Pairing of 14 active neutrons in the orbits above ¹³²Sn: quasi-spin bounds

Above a frozen core, the model keeps five levels (f7/2, p3/2, p1/2, h9/2, f5/2) at ε = 0, 0.9, 1.4, 1.6, 2 MeV, with room for Ω = 4, 2, 1, 5, 3 time-reversed pairs. All 14 neutrons are paired (seniority 0). With p_j pairs in level j, and S₊ = Σ S_j₊ creating a pair in any state,
H = 1.8 p₂ + 2.8 p₃ + 3.2 p₄ + 4 p₅ − G S₊S₋, G = 0.4 MeV.
Bound the lowest energy E in this sector.

Bounds are rounded outwards (lower ones down, upper ones up), and the terms that go into them to the safe side. Gaps come from the printed numbers, unless stated otherwise.

The levels are quasi-spins 2, 1, 1/2, 5/2, 3/2, with S_j₊S_j₋ = p_j(Ω_j − p_j + 1). The Fermi sea p = (4, 2, 1, 0, 0) gives E ≤ 6.4 − 0.4·(4·1 + 2·1 + 1·1) = 3.6. The total quasi-spin is ≤ 15/2, so its Casimir gives S₊S₋ ≤ 7·9 = 63 and E ≥ 6.4 − 0.4·63 = −18.8. The state φ that attains 63 fills each level to 7/15, and has energy (7/15)·34.4 − 25.2 ≤ −9.14.

Cauchy–Schwarz. With weights w = 0.26, 0.15, 0.11, 0.3, 0.18 of sum 1, S₊S₋ ≤ Σ S_j₊S_j₋/w_j, so H ≥ Σ f_j(p_j) with convex f_j:
f₁ = −(0.4/0.26) p(5 − p), increments −6.15, −3.08, 0, 3.08
f₂ = 1.8 p − (0.4/0.15) p(3 − p), increments −3.53, 1.80
f₃ = 2.8 p − (0.4/0.11) p(2 − p), increments −0.84
f₄ = 3.2 p − (0.4/0.3) p(6 − p), increments −3.47, −0.80, 1.87, 4.53, 7.20
f₅ = 4 p − (0.4/0.18) p(4 − p), increments −2.67, 1.78, 6.22
The 7 smallest increments end at −0.80 (next: 0) and give p = (2, 1, 1, 2, 1), so E ≥ −9.231 − 3.534 − 0.837 − 4.267 − 2.667 ≥ −20.54.

Pair vibrations (RPA). Close the lowest two levels, with six pairs and energy 3.6. Let b = S_j₋/√Ω_j above and S_j₊/√Ω_j below. Then b†b is at most the number of excitations and [b, b†] ≤ 1, so Bogoliubov's sum of squares for true bosons, if stable, still bounds H from below. Give the bosons the coupling 0.065, and bound the other 0.335 of G by the Casimir. The modes solve
4/z + 2/(z − 1.8) + 1/(2.8 − z) + 5/(3.2 − z) + 3/(4 − z) = 1/0.065.
At z = 2.369 the left side is at most 1.689 + 3.515 + 2.321 + 6.017 + 1.840 < 1/0.065, so this chemical potential is stable, and the roots below that are ≤ 0.291 and 2.163. Their shifts from the closed levels give the zero-point energy, and the extra pair counts at the chemical potential, so E ≥ 3.6 + 2.369 − (0.291 − 0) − (2.163 − 1.8) − 0.335·63 ≥ −15.79.

Barta. No off-diagonal element of H is positive, so E is at least the least local energy Hψ/ψ of any ψ > 0. With the amplitude Π x_j^p_j on each placement of the 7 pairs, Hψ/ψ = Σ 2ε_j p_j − G[7 + (Σ p_j/x_j)(Σ (Ω_j − p_j) x_j)]. For x = 1, 0.785, 0.65, 0.6, 0.54, the five lowest of the 101 fillings p and the highest are
(0, 0, 0, 5, 2): 24 − 0.4·(7 + 12.0371·6.76) ≥ −11.35
(4, 2, 0, 1, 0): 6.8 − 0.4·(7 + 8.215·4.67) ≥ −11.35
(4, 0, 0, 3, 0): 9.6 − 0.4·(7 + 9·5.04) ≥ −11.35
(4, 2, 1, 0, 0): 6.4 − 0.4·(7 + 8.087·4.62) ≥ −11.35
(0, 0, 0, 4, 3): 24.8 − 0.4·(7 + 12.223·6.82) ≥ −11.35
(1, 2, 1, 0, 3): 18.4 − 0.4·(7 + 10.642·6) ≥ −9.95
So E ≥ −11.35.

Two-level pieces. Write H as a sum of four pieces, each with one step of the spectrum and a share of G, so that E is at least the sum of their minima. With q pairs above level k, a piece is tridiagonal in q, for two quasi-spins that Perron–Frobenius makes maximal.
k | piece | quasi-spins | q | lowest ≥
1 | 1.8 q − 0.176 S₊S₋ | 2, 11/2 | 3 to 7 | −2.800
2 | 1 q − 0.112 S₊S₋ | 3, 9/2 | 1 to 7 | −3.432
3 | 0.4 q − 0.048 S₊S₋ | 7/2, 4 | 0 to 7 | −1.753
4 | 0.8 q − 0.064 S₊S₋ | 6, 3/2 | 0 to 3 | −3.293
Piece 1 has diagonal (−0.056, 0.512, 1.784, 3.76, 6.44) and off-diagonal −0.176·(√128, √210, √216, √140). Shifted by 2.800, its pivots are 2.74, 1.87, 1.10, 0.477, 0.15 > 0.
Piece 2 has diagonal (−0.68, −0.912, −0.696, −0.032, 1.08, 2.64, 4.648) and off-diagonal −0.112·(√96, √210, √288, √300, √240, √126). Shifted by 3.432, its pivots are 2.75, 2.08, 1.47, 0.944, 0.526, 0.348, 3.5 > 0.
Piece 4 has diagonal (−2.688, −2.08, −1.216, −0.096) and off-diagonal −0.064·(√126, √168, √120). Shifted by 3.293, its pivots are 0.605, 0.360, 0.165, 0.22 > 0.
Summing all four, E ≥ −11.28.

The projected BCS state (S₁₊ + 0.74 S₂₊ + 0.62 S₃₊ + 0.58 S₄₊ + 0.51 S₅₊)⁷|0⟩/7! has a squared norm of about 47.3, the t⁷ coefficient of (1 + t)⁴ (1 + 0.5476 t)² (1 + 0.3844 t) (1 + 0.3364 t)⁵ (1 + 0.2601 t)³. It has ⟨p⟩ ≈ 2.67, 1.03, 0.418, 1.92, 0.964 and, from unrounded values, Σ 2ε_j⟨p_j⟩ ≤ 13.01871 and ⟨S₊S₋⟩ ≥ 59.24322, so E ≤ 13.01871 − 0.4·59.24322 ≤ −10.6785. Barta's least and greatest local energies Hψ/ψ for a converged ψ > 0 (101 components, 20 ms) give −10.6802 ≤ E ≤ −10.6801, with ⟨p⟩ ≈ 2.67, 1.02, 0.420, 1.92, 0.961. That upper bound is a gain of 14.2801 MeV on the sea, of which this projected state misses 0.011%.

The column G = 0.4 gives the gap from each lower bound above to −10.6801, as a share of that gain. The other two use their own gains, and retuned, unrounded bounds.
method | G = 0.1 | G = 0.4 | G = 1.6 | time
Casimir | 454% | 57% | 12% | <1 ms
Cauchy–Schwarz | 205% | 69% | 52% | 40 ms
bosons | 156% | 36% | 7.8% | 0.1 s
Barta | 62% | 4.7% | 0.25% | 30 ms
two-level pieces | 81% | 4.2% | 0.20% | 50 ms